Two-electron density-matrix bounds for methyl nitrite (CH₃ONO), (10e, 9o)

The model geometry is Cs, with these bond lengths in Å: C–O1 1.42; N–O1 1.33; N–O2 1.20; C–H1 1.09; C–H2, C–H3 1.09. Angles: N–O1–C 119°, O2–N–O1 117°, H1–C–O1 106°, H2–C–O1 110°. Dihedrals: H2–C–O1–N −60°, O2–N–O1–C 0°, N–O1–C–H1 180°. H is the Coulomb Hamiltonian of 10 electrons in the 9 natural orbitals of a ¹A′ CASSCF/cc-pVDZ solution, with 11 inner orbitals (10 a′, 1 a″) kept full. This finite model is defined by its integrals in double precision, and its lower bounds say nothing about the continuum.

Orbitals (Cs labels; main atomic weights):
1 (a″): O1 2p
2 (a′): σ(C–H1); C 2p 39%, H1 1s 39%
3 (a′): σ(C–O1); O1 2p 48%, C 2p 29%
4 (a′): σ(N–O2); O2 2p 49%, N 2p 35%
5 (a″): π(N–O2); O2 2p 63%, N 2p 33%
6 (a″): π*(N–O2); N 2p 54%, O2 2p 35%
7 (a′): σ*(N–O2); N 2p 35%, O2 2p 32%, N 2s 16%
8 (a′): σ*(C–O1); C 2p 41%, O1 2p 24%, C 2s 18%
9 (a′): σ*(C–H1); H1 1s 53%, C 2p 34%

The determinant Φ with occupations |222220000⟩ lies at −243.6823 hartree. E is H's lowest singlet eigenvalue, in millihartree (mEh) from there, and −E will be called the correlation energy. How closely does each positivity condition bound E, and what does it forbid?

Energy bounds are rounded outwards (lower ones down, upper ones up). The gaps and percentages that follow come from the printed numbers, and are rounded down where marked ≥.

⟨H⟩ is linear in the one- and two-electron density matrices (the moments), so its minimum under conditions that every state obeys is a lower bound, here certified in interval arithmetic. The minimizing moments are called the optimum. With annihilators a, occupations n = a†a and their total N, ⟨B†B⟩ ≥ 0 for any linear combination B of monomials aa (D), a†a† (Q) or a†a (G). For aaa (T1) or a†aa (T2), the three-electron terms cancel in ⟨B†B + BB†⟩ ≥ 0. The moments are spin-invariant, and obey the sum rules ⟨X(N − 10)⟩ = ⟨XS_z⟩ = 0 for X = 1 or a†a. So the 10 electrons form 15 singlet and 30 triplet pairs, and the 8 holes 10 and 18. The 918 distinct moments fill blocks of these sizes.
operators | A′ | A″
D, Q, spin 0 | 27 | 18
D, Q, spin 1 | 18 | 18
G, spin 0 | 45 | 36
G, spin 1 | 45 | 36
T1, spin 1/2 | 124 | 116
T1, spin 3/2 | 38 | 46
T2, spin 1/2 | 378 | 351
T2, spin 3/2 | 162 | 162

H couples Φ by V = 194 mEh to a function with occupations |222202000⟩ that lies Δ = 861 above it, so those two alone reach about Δ/2 − √(V² + Δ²/4) = −42. Full CI (2,688 ¹A′ functions) gives a state Ψ with the leading weights |222220000⟩ 0.928, |222202000⟩ 0.029, |222111100⟩ 0.012, |202220002⟩ 0.0056, |220220020⟩ 0.0056, |222020200⟩ 0.0045 and occupations 1.996, 1.982, 1.977, 1.973, 1.925, 0.079, 0.027, 0.024, 0.018. Ψ proves E ≤ −133.822 and is numerically exact, so a lower bound's gap to that is its own slack. Among cheaper upper bounds, CISD (123 functions) gives −126.8, CISDT (545 functions) gives −127.6 and CISDTQ (1,401 functions) gives −133.696.

In the ladder, Pauli caps each spin orbital at one electron. An eigenvalue is the least value of a condition's mean square over B with coefficients of norm 1, and the last column has those below −10⁻⁵ of the next two conditions, at each optimum.
conditions | E ≥ | gap | gap over −E | seconds | eigenvalues
D | −9129 | 8995.178 | 6722% | 0.3 | Q −4.0, G −20
D+Pauli | −6620 | 6486.178 | 4847% | 0.3 | Q −1.0, G −6.9
DQ | −1251 | 1117.178 | 835% | 0.3 | G −2.9, T1 −0.50
DG | −148.85 | 15.028 | 11% | 0.5 | Q −0.038, T1 −0.034
DQG | −140.89 | 7.068 | 5.3% | 0.7 | T1 −0.0051, T2 −0.013
DQG+T1 | −136.24 | 2.418 | 1.8% | 1.6 | T2 −0.0041
DQG+T2 | −134.130 | 0.308 | 0.23% | 13 | T1 −0.00002
DQG+T1+T2 | −134.128 | 0.306 | 0.23% | 13 | –

D alone lets orbital 4 [σ(N–O2)] hold 4.65 electrons, and Pauli closes 28% of the D gap.

The D+Pauli optimum violates Q, for example on orbital 2 [σ(C–H1)]. For B = a†₂↑a†₂↓, B†B = (1−n₂↑)(1−n₂↓) = 1 − n₂↑ − n₂↓ + n₂↑n₂↓ has the mean 0.007 in Ψ, but −0.904 in that optimum. In all, Q closes 83% of the D+Pauli gap. Imposing this inequality alone gives E ≥ −6450, or 3.2% of the gain from Q.

The DQ optimum violates G, for example on orbitals 2 [σ(C–H1)], 7 [σ*(N–O2)] and 9 [σ*(C–H1)]. Take B₁ = a†₇↑a₉↓ and B₂ = a†₇↑a₂↓.
rounded mean of | Ψ | DQ
B₁†B₁ = (1−n₇↑)n₉↓ = n₉↓ − n₇↑n₉↓ | 0.009 | −0.038
B₂†B₂ = n₂↓(1−n₇↑) = n₂↓ − n₂↓n₇↑ | 0.978 | −0.157
B₁†B₂ = (1 − n₇↑)a†₉↓a₂↓ | 0.000 | 0.521
The last column's −0.157 for B₂ is already impossible, and the cross term makes it worse. For B = B₁ − B₂, ⟨B†B⟩ = −0.038 − 0.157 − 2×0.521 = −1.237, against 0.987 in Ψ. In all, G closes 99.4% of the DQ gap. Imposing this 2×2 block alone gives E ≥ −1249, or 0.2% of the gain from G. All of G on these 3 orbitals gives E ≥ −1241, or 0.9% of that gain.

The DG optimum violates Q, for example on orbitals 1 [O1 2p] and 6 [π*(N–O2)]. Take B₁ = a†₆↑a†₆↓ and B₂ = a†₁↑a†₁↓.
rounded mean of | Ψ | DG
B₁†B₁ = (1−n₆↑)(1−n₆↓) = 1 − n₆↑ − n₆↓ + n₆↑n₆↓ | 0.953 | 0.942
B₂†B₂ = (1−n₁↑)(1−n₁↓) = 1 − n₁↑ − n₁↓ + n₁↑n₁↓ | 0.001 | −0.002
B₁†B₂ = a₆↓a₆↑a†₁↑a†₁↓ = a†₁↑a†₁↓a₆↓a₆↑ | −0.030 | −0.098
The last column's −0.002 for B₂ is already impossible, and the cross term makes it worse. For B = B₁ + 6B₂, ⟨B†B⟩ = 0.942 − 36×0.002 − 12×0.098 = −0.306, against 0.629 in Ψ. In all, Q closes 53% of the DG gap. Imposing this 2×2 block alone gives E ≥ −147.53, or 17% of the gain from Q. All of Q on these 2 orbitals gives E ≥ −146.42, or 31% of that gain.

The DQG optimum violates T1, for example on orbitals 2 [σ(C–H1)], 3 [σ(C–O1)], 5 [π(N–O2)] and 9 [σ*(C–H1)]. Take B₁ = a₉↑a₅↑a₃↓ and B₂ = a₉↑a₅↑a₂↓ (braces are anticommutators).
rounded mean of | Ψ | DQG
{B₁†, B₁} = n₃↓n₅↑n₉↑ + (1−n₃↓)(1−n₅↑)(1−n₉↑) = 1 − n₃↓ − n₅↑ − n₉↑ + n₃↓n₅↑ + n₃↓n₉↑ + n₅↑n₉↑ | 0.0081 | 0.0034
{B₂†, B₂} = n₂↓n₅↑n₉↑ + (1−n₂↓)(1−n₅↑)(1−n₉↑) | 0.0016 | 0.0003
{B₁†, B₂} = [n₅↑n₉↑ − (1−n₅↑)(1−n₉↑)]a†₃↓a₂↓ = −(1 − n₅↑ − n₉↑)a†₃↓a₂↓ | −0.0026 | −0.0038
In the last column the cross term's size exceeds the Cauchy–Schwarz limit √(0.0034×0.0003) = 0.0010. For B = B₁ + B₂, ⟨B†B + BB†⟩ = 0.0034 + 0.0003 − 2×0.0038 = −0.0039, against 0.0045 in Ψ. In all, T1 closes 66% of the DQG gap. Imposing this 2×2 block alone gains next to nothing. All of T1 on these 4 orbitals gives E ≥ −140.85, or 0.9% of the gain from T1.

The DQG optimum violates T2, for example on orbitals 6 [π*(N–O2)], 8 [σ*(C–O1)] and 9 [σ*(C–H1)]. Take B₁ = a†₉↓a₈↑a₆↑ and B₂ = a†₈↓a₈↑a₆↑.
rounded mean of | Ψ | DQG
{B₁†, B₁} = n₆↑n₈↑(1−n₉↓) + (1−n₆↑)(1−n₈↑)n₉↓ = n₉↓ + n₆↑n₈↑ − n₆↑n₉↓ − n₈↑n₉↓ | 0.0085 | 0.0046
{B₂†, B₂} = n₆↑n₈↑(1−n₈↓) + (1−n₆↑)(1−n₈↑)n₈↓ | 0.0018 | −0.0007
{B₁†, B₂} = −[n₆↑n₈↑ − (1−n₆↑)(1−n₈↑)]a†₈↓a₉↓ = (1 − n₆↑ − n₈↑)a†₈↓a₉↓ | 0.0013 | 0.0036
The last column's −0.0007 for B₂ is already impossible, and the cross term makes it worse. For B = B₁ − B₂, ⟨B†B + BB†⟩ = 0.0046 − 0.0007 − 2×0.0036 = −0.0033, against 0.0077 in Ψ. In all, T2 closes 96% of the DQG gap. Imposing this 2×2 block alone gives E ≥ −140.85, or 0.6% of the gain from T2. All of T2 on these 3 orbitals gives E ≥ −140.84, or 0.7% of that gain.

The DQG+T1 optimum violates T2, for example on orbitals 1 [O1 2p], 4 [σ(N–O2)], 5 [π(N–O2)], 6 [π*(N–O2)] and 7 [σ*(N–O2)]. Take B₁ = a†₇↓a₄↑a₁↑, B₂ = a†₆↓a₅↑a₁↑, B₃ = a†₅↓a₆↑a₁↑ and B₄ = a†₆↓a₆↑a₁↑.
rounded mean of | Ψ | DQG+T1
{B₁†, B₁} = n₁↑n₄↑(1−n₇↓) + (1−n₁↑)(1−n₄↑)n₇↓ = n₇↓ + n₁↑n₄↑ − n₁↑n₇↓ − n₄↑n₇↓ | 0.97688 | 0.97598
{B₂†, B₂} = n₁↑n₅↑(1−n₆↓) + (1−n₁↑)(1−n₅↑)n₆↓ | 0.95272 | 0.95266
{B₃†, B₃} = n₁↑(1−n₅↓)n₆↑ + (1−n₁↑)n₅↓(1−n₆↑) | 0.03058 | 0.03080
{B₄†, B₄} = n₁↑n₆↑(1−n₆↓) + (1−n₁↑)(1−n₆↑)n₆↓ | 0.00715 | 0.00691
{B₁†, B₂} = −[n₁↑ + (1−n₁↑)]a†₄↑a†₆↓a₇↓a₅↑ = −a†₄↑a†₆↓a₇↓a₅↑ | −0.00473 | −0.00489
{B₁†, B₃} = −[n₁↑ + (1−n₁↑)]a†₄↑a†₅↓a₇↓a₆↑ = −a†₄↑a†₅↓a₇↓a₆↑ | −0.01932 | −0.01899
{B₁†, B₄} = −[n₁↑ + (1−n₁↑)]a†₄↑a†₆↓a₇↓a₆↑ = −a†₄↑a†₆↓a₇↓a₆↑ | 0.00002 | 0.00001
{B₂†, B₃} = −[n₁↑ + (1−n₁↑)]a†₅↑a†₅↓a₆↓a₆↑ = −a†₅↑a†₅↓a₆↓a₆↑ | 0.16809 | 0.17003
{B₂†, B₄} = [n₁↑(1−n₆↓) − (1−n₁↑)n₆↓]a†₅↑a₆↑ = (n₁↑ − n₆↓)a†₅↑a₆↑ | −0.00108 | −0.00101
{B₃†, B₄} = −[n₁↑n₆↑ − (1−n₁↑)(1−n₆↑)]a†₆↓a₅↓ = (1 − n₁↑ − n₆↑)a†₆↓a₅↓ | −0.00123 | −0.00126
For B = B₁ − 8B₂ + 45B₃ + 7B₄, the last column gives ⟨B†B + BB†⟩ = 0.97598 + 64×0.95266 + 2025×0.03080 + 49×0.00691 + 16×0.00489 − 90×0.01899 + 14×0.00001 − 720×0.17003 + 112×0.00101 − 630×0.00126 = −0.07819, against 0.88423 in Ψ. In all, T2 closes 87% of the DQG+T1 gap. Imposing this 4×4 block alone gains next to nothing. All of T2 on these 5 orbitals gives E ≥ −136.22, or 0.9% of the gain from T2.

The optima's moments, here and above, are uncertified. In this selection, n with no arrow counts both spins, and S is an orbital's spin.
rounded mean of | Ψ | DQG+T1+T2 | DQG+T1 | DQG | DQ
n₁ | 1.996 | 1.995 | 1.995 | 1.991 | 1.395
n₂ | 1.982 | 1.982 | 1.982 | 1.980 | 1.101
n₃ | 1.977 | 1.977 | 1.977 | 1.976 | 1.508
n₄ | 1.973 | 1.972 | 1.971 | 1.970 | 1.044
n₅ | 1.925 | 1.925 | 1.924 | 1.920 | 1.004
n₆ | 0.079 | 0.079 | 0.080 | 0.089 | 1.002
n₇ | 0.027 | 0.027 | 0.029 | 0.028 | 0.996
n₈ | 0.024 | 0.024 | 0.025 | 0.026 | 0.976
n₉ | 0.018 | 0.018 | 0.019 | 0.020 | 0.975
a†₆↑a†₆↓a₅↓a₅↑ | −0.168 | −0.168 | −0.170 | −0.174 | −0.063
a†₉↑a†₉↓a₂↓a₂↑ | −0.077 | −0.077 | −0.076 | −0.078 | −0.002
a†₈↑a†₈↓a₃↓a₃↑ | −0.077 | −0.077 | −0.077 | −0.077 | 0.001
S₅·S₆ | −0.009 | −0.009 | −0.010 | −0.008 | 0.042
S₄·S₇ | −0.009 | −0.008 | −0.010 | −0.009 | −0.009

So −134.128 ≤ E ≤ −133.822. CISD provably holds at least 126.8/140.89 ≥ 89.9% of the correlation energy by DQG, and 126.8/134.128 ≥ 94.5% by DQG+T1+T2.